A lower bound worked in full for HMgO, (3e, 4o)

The model geometry is linear, with these bond lengths in Å: Mg–O 1.88; Mg–H 1.69. H is the Coulomb Hamiltonian of 3 electrons in the 4 natural orbitals of a ²B₁ CASSCF/cc-pVDZ solution, with 9 inner orbitals (7 a₁, 1 b₁, 1 b₂) kept full.

Orbitals (C2v labels; outer means beyond the valence shells):
1 (b₂), 2 (b₁): O 2pπ
3 (b₂), 4 (b₁): outer O pπ

With E_pq = Σ_σ a†_pσ a_qσ, and leaving out the constant energy of the nuclei and inner orbitals, H = Σ h_pq E_pq + ½ Σ (pq|rs)(E_pq E_rs − δ_qr E_ps). The integrals below, rounded to whole millihartrees (mEh), define this finite model, whose lower bounds say nothing about the continuum. Those not related to them by permutation symmetry are zero.
h₁₁ = −1788, h₂₂ = −1830, h₃₃ = −692, h₄₄ = −617, h₁₃ = 405, h₂₄ = −346
(11|11) = 704, (22|22) = 751, (33|33) = 537, (44|44) = 537, (11|22) = 656, (11|33) = 595, (11|44) = 547, (22|33) = 563, (22|44) = 612, (33|44) = 491
(12|12) = 35, (13|13) = 160, (14|14) = 16, (23|23) = 17, (24|24) = 156, (34|34) = 23
(11|13) = −209, (11|24) = 177, (12|14) = 10, (12|23) = −13, (12|34) = −24, (13|22) = −199, (13|24) = −125, (13|33) = −169, (13|44) = −149, (14|23) = −16, (14|34) = −6, (22|24) = 213, (23|34) = 8, (24|33) = 148, (24|44) = 155

Enclose its lowest doublet energy E by a trial state and a certificate short enough to check.

Energy bounds are rounded outwards (lower ones down, upper ones up), and floors on eigenvalues and the certificate's constant are rounded down. Gaps come from the printed energies.

The determinant Φ with occupations |2100⟩ has E₀ = 2h₁₁ + h₂₂ + (11|11) + 2(11|22) − (12|12) = −3425. These orthogonal functions have its spin:
E₃₁²Φ/2, with coupling to Φ (13|13) = 160, lies −2h₁₁ + 2h₃₃ − (11|11) + (33|33) − 2(11|22) + 2(22|33) + (12|12) − (23|23) = 1857 above it
E₃₁E₄₂Φ, with squared norm 2 and coupling to Φ 2(13|24) − (14|23) = −234
On Φ and these, H − E₀ has the lower triangle [0; 160, 1857; −234, −226, 4203]. The coefficients 1, −0.08, 0.05 give E ≤ −3425 − 24.7997/1.0114 ≤ −3449.52. Full CI, which is numerically exact, gives E ≤ −3450.461, so the correlation energy E₀ − E is 25.461 mEh.

On 3 electrons, H is a sum over pairs of K = (h + h′)/2 + v, where h and h′ act on the pair's two electrons and v is their repulsion. A doublet has on average 1.5 singlet and 1.5 triplet pairs. Each costs at least K's lowest eigenvalue for its spin (the D condition). The normalized pair 11 has 2×(−1788)/2 + 704 = −1084.0, and 12 has (−1788 − 1830)/2 + 656 ± 35. Here are K's blocks, as rounded lower triangles, each with a floor on its eigenvalues that was proved by exact elimination.
Singlet 11, 13, 22, 24, 33, 44: [−1084.0; −9.2, −485.0; 35.0, −18.4, −1079.0; 14.1, −40.0, 56.6, −455.5; 160.0, 47.4, 17.0, 11.3, −155.0; 16.0, −8.5, 156.0, −25.5, 23.0, −80.0] ≥ −1138.4
Singlet 12, 14, 23, 34: [−1118.0; 14.0, −639.5; −9.5, −149.0, −681.0; −141.0, 47.5, −17.0, −140.5] ≥ −1138.9
Triplet 12, 14, 23, 34: [−1188.0; −6.0, −671.5; −16.5, 101.0, −715.0; −109.0, 59.5, 33.0, −186.5] ≥ −1200.1
Triplet 13, 24: [−805.0; −8.0, −767.5] ≥ −806.7
So E ≥ −1.5×1138.9 − 1.5×1200.1 = −3508.5, a gap of 228% of the correlation energy.

Holes give the Q condition. The full shell has the Fock elements F₁₁ = −1788 + 704 + 2×656 − 35 + 2×595 − 160 + 2×547 − 16 = 2301, F₂₂ = −1830 + 751 + 2×656 − 35 + 2×563 − 17 + 2×612 − 156 = 2375, F₃₃ = −692 + 537 + 2×595 − 160 + 2×563 − 17 + 2×491 − 23 = 2943, F₄₄ = −617 + 537 + 2×547 − 16 + 2×612 − 156 + 2×491 − 23 = 3025, F₁₃ = −650 and F₂₄ = 654, and the energy tr(h + F) = 5717. Its 5 holes have −F for h and the same repulsion, and form 4 singlet and 6 triplet pairs.
Singlet 11, 13, 22, 24, 33, 44: [−446.5; −65.8, −556.0; 35.0, −18.4, −436.5; 14.1, −40.0, 70.0, −582.0; 160.0, −9.2, 17.0, 11.3, −934.5; 16.0, −8.5, 156.0, −12.0, 23.0, −975.5] ≥ −1025.6
Singlet 12, 14, 23, 34: [−478.0; 23.5, −768.5; −49.5, −149.0, −749.5; −141.0, 7.5, −7.5, −978.0] ≥ −1016.6
Triplet 12, 14, 23, 34: [−548.0; 3.5, −800.5; 23.5, 101.0, −783.5; −109.0, 19.5, 23.5, −1024.0] ≥ −1051.2
Triplet 13, 24: [−876.0; −8.0, −894.0] ≥ −897.1
So E ≥ 5717 − 4×1025.6 − 6×1051.2 = −4692.6, a gap of 4879%.

Subtracting squares first does better. Let γ_pq = ⟨E_pq⟩ and Γ_pq,rs = Σ_στ ⟨a†_pσ a†_qτ a_sτ a_rσ⟩ = Γ_qp,sr = Γ_rs,pq in a real state, so that ⟨H⟩ = Σ h_pq γ_pq + ½ Σ (pr|qs) Γ_pq,rs. ‖B‖² is ⟨B†B⟩ summed over any spin components, P†_pq = a†_p↑a†_q↓ + a†_q↑a†_p↓ (one term if p = q), and σ_pq = a†_p σ a_q with Pauli's matrices.
s₁ = ‖P†₁₁ + 0.84P†₂₂ − 0.14P†₁₃‖² = 1.7448 − 1.0196γ₁₁ − 0.7056γ₂₂ − 0.0196γ₃₃ + 0.28γ₁₃ + 0.5Γ₁₁,₁₁ + 0.0196Γ₁₃,₁₃ + 0.0196Γ₁₃,₃₁ + 0.3528Γ₂₂,₂₂ − 0.28Γ₁₁,₁₃ + 0.84Γ₁₁,₂₂ − 0.2352Γ₁₃,₂₂
s₂ = ‖E₁₃ − 0.8E₂₄ + 0.13E₃₁ − 0.13E₄₂‖² = 0.0169γ₁₁ + 0.0169γ₂₂ + γ₃₃ + 0.64γ₄₄ + 1.0169Γ₁₃,₃₁ + 0.6569Γ₂₄,₄₂ + 0.26Γ₁₁,₃₃ − 0.468Γ₁₂,₃₄ − 1.6338Γ₁₄,₃₂ + 0.208Γ₂₂,₄₄
s₃ = ‖σ₄₄ + 0.77σ₂₄ + 0.67σ₃₃ − 0.3σ₁₃‖² = 1.6167γ₃₃ + 4.7787γ₄₄ − 0.18Γ₁₃,₁₃ − 0.09Γ₁₃,₃₁ − 1.1858Γ₂₄,₂₄ − 0.5929Γ₂₄,₄₂ − 1.3467Γ₃₃,₃₃ − 1.34Γ₃₄,₃₄ − 2.68Γ₃₄,₄₃ − 3Γ₄₄,₄₄ + 1.206Γ₁₃,₃₃ + 0.924Γ₁₄,₂₃ + 0.462Γ₁₄,₃₂ + 0.6Γ₁₄,₃₄ + 1.2Γ₁₄,₄₃ − 2.0636Γ₂₃,₃₄ − 1.0318Γ₂₃,₄₃ − 4.62Γ₂₄,₄₄
s₄ = ‖E₂₄ + 0.22E₂₂ − 0.07E₃₁ − 0.29‖² = 0.0841 + 0.0049γ₁₁ − 0.0792γ₂₂ + γ₄₄ + 0.0406γ₁₃ − 0.14γ₂₄ + 0.0049Γ₁₃,₃₁ + 0.0484Γ₂₂,₂₂ + Γ₂₄,₄₂ − 0.0308Γ₁₂,₃₂ − 0.14Γ₁₂,₃₄ + 0.44Γ₂₂,₂₄
s₅ = ‖E₁₄ − 0.91E₂₃ + 0.17E₁₂ + 0.13E₂₁‖² = 0.0169γ₁₁ + 0.0289γ₂₂ + 0.8281γ₃₃ + γ₄₄ − 0.2366γ₁₃ + 0.34γ₂₄ + 0.0458Γ₁₂,₂₁ + Γ₁₄,₄₁ + 0.8281Γ₂₃,₃₂ + 0.0442Γ₁₁,₂₂ + 0.26Γ₁₁,₂₄ − 0.2366Γ₁₂,₂₃ + 0.34Γ₁₂,₄₁ − 0.3094Γ₁₃,₂₂ − 1.82Γ₁₃,₄₂

In ⟨H⟩ − 34.7s₁ − 356.1s₂ − 59.9s₃ − 93.7s₄ − 53s₅, these coefficients change:
constant: −1.7448×34.7 − 0.0841×93.7 ≥ −68.43
γ₁₁: −1788 + 1.0196×34.7 − 0.0169×356.1 − 0.0049×93.7 − 0.0169×53 ≈ −1759.99
γ₂₂: −1830 + 0.7056×34.7 − 0.0169×356.1 + 0.0792×93.7 − 0.0289×53 ≈ −1805.64
γ₃₃: −692 + 0.0196×34.7 − 356.1 − 1.6167×59.9 − 0.8281×53 ≈ −1188.15
γ₄₄: −617 − 0.64×356.1 − 4.7787×59.9 − 93.7 − 53 ≈ −1277.85
γ₁₃: 810 − 0.28×34.7 − 0.0406×93.7 + 0.2366×53 ≈ 809.02
γ₂₄: −692 + 0.14×93.7 − 0.34×53 ≈ −696.9
Γ₁₁,₁₁: 352 − 0.5×34.7 = 334.65
Γ₁₂,₂₁: 35 − 0.0458×53 ≈ 32.57
Γ₁₃,₁₃: 595 − 0.0196×34.7 + 0.18×59.9 ≈ 605.1
Γ₁₃,₃₁: 160 − 0.0196×34.7 − 1.0169×356.1 + 0.09×59.9 − 0.0049×93.7 ≈ −197.87
Γ₁₄,₄₁: 16 − 53 = −37
Γ₂₂,₂₂: 375.5 − 0.3528×34.7 − 0.0484×93.7 ≈ 358.72
Γ₂₃,₃₂: 17 − 0.8281×53 ≈ −26.89
Γ₂₄,₂₄: 612 + 1.1858×59.9 ≈ 683.03
Γ₂₄,₄₂: 156 − 0.6569×356.1 + 0.5929×59.9 − 93.7 ≈ −136.11
Γ₃₃,₃₃: 268.5 + 1.3467×59.9 ≈ 349.17
Γ₃₄,₃₄: 491 + 1.34×59.9 ≈ 571.27
Γ₃₄,₄₃: 23 + 2.68×59.9 ≈ 183.53
Γ₄₄,₄₄: 268.5 + 3×59.9 = 448.2
Γ₁₁,₁₃: −418 + 0.28×34.7 ≈ −408.28
Γ₁₁,₂₂: 35 − 0.84×34.7 − 0.0442×53 ≈ 3.51
Γ₁₁,₂₄: 20 − 0.26×53 = 6.22
Γ₁₁,₃₃: 160 − 0.26×356.1 ≈ 67.41
Γ₁₂,₂₃: −26 + 0.2366×53 ≈ −13.46
Γ₁₂,₃₂: −398 + 0.0308×93.7 ≈ −395.11
Γ₁₂,₃₄: −250 + 0.468×356.1 + 0.14×93.7 ≈ −70.23
Γ₁₂,₄₁: 20 − 0.34×53 = 1.98
Γ₁₃,₂₂: −26 + 0.2352×34.7 + 0.3094×53 ≈ −1.44
Γ₁₃,₃₃: −338 − 1.206×59.9 ≈ −410.24
Γ₁₃,₄₂: −32 + 1.82×53 = 64.46
Γ₁₄,₂₃: −48 − 0.924×59.9 ≈ −103.35
Γ₁₄,₃₂: −250 + 1.6338×356.1 − 0.462×59.9 ≈ 304.12
Γ₁₄,₃₄: −298 − 0.6×59.9 = −333.94
Γ₁₄,₄₃: −12 − 1.2×59.9 = −83.88
Γ₂₂,₂₄: 426 − 0.44×93.7 ≈ 384.77
Γ₂₂,₄₄: 156 − 0.208×356.1 ≈ 81.93
Γ₂₃,₃₄: 16 + 2.0636×59.9 ≈ 139.61
Γ₂₃,₄₃: 296 + 1.0318×59.9 ≈ 357.8
Γ₂₄,₄₄: 310 + 4.62×59.9 ≈ 586.74
Sharing each, unrounded, among its equal moments gives new integrals, and a new K.
Singlet 11, 13, 22, 24, 33, 44: [−1090.69; −2.67, −1066.84; 3.51, −1.02, −1088.20; 4.40, 8.23, 25.68, −994.82; 67.41, −4.05, 17.00, 11.31, −489.81; 16.00, −8.49, 81.93, 168.49, 23.00, −381.45] ≥ −1098.59
Singlet 12, 14, 23, 34: [−1094.25; 3.76, −1008.92; −2.03, 100.39, −960.79; −51.11, −6.66, 74.48, −478.20] ≥ −1098.60
Triplet 12, 14, 23, 34: [−1159.39; 1.78, −934.92; −11.43, −203.73, −907.01; −19.11, 77.22, 65.13, −845.26] ≥ −1160.81
Triplet 13, 24: [−671.10; −56.23, −722.61] ≥ −758.71
So E ≥ −68.43 − 1.5×1098.60 − 1.5×1160.81 ≥ −3457.55, a gap of 28%, and with the short trial state −3457.55 ≤ E ≤ −3449.52.

What each square buys, with the weights optimized afresh each time:
square | E ≥ with those up to it | E ≥ with all but it
s₁ | −3482.1 | −3486.3
s₂ | −3466.2 | −3482.1
s₃ | −3460.5 | −3464.6
s₄ | −3459.8 | −3460.0
s₅ | −3457.5 | −3459.8

A semidefinite program over all squares of aa, a†a† and a†a (DQG) certifies −3454.48 (a gap of 16%, in 0.02 s). Adding T1 and T2′, the sums of two squares of cubic operators whose three-electron terms cancel, gives −3450.557 (a gap of 0.38%, in 0.08 s).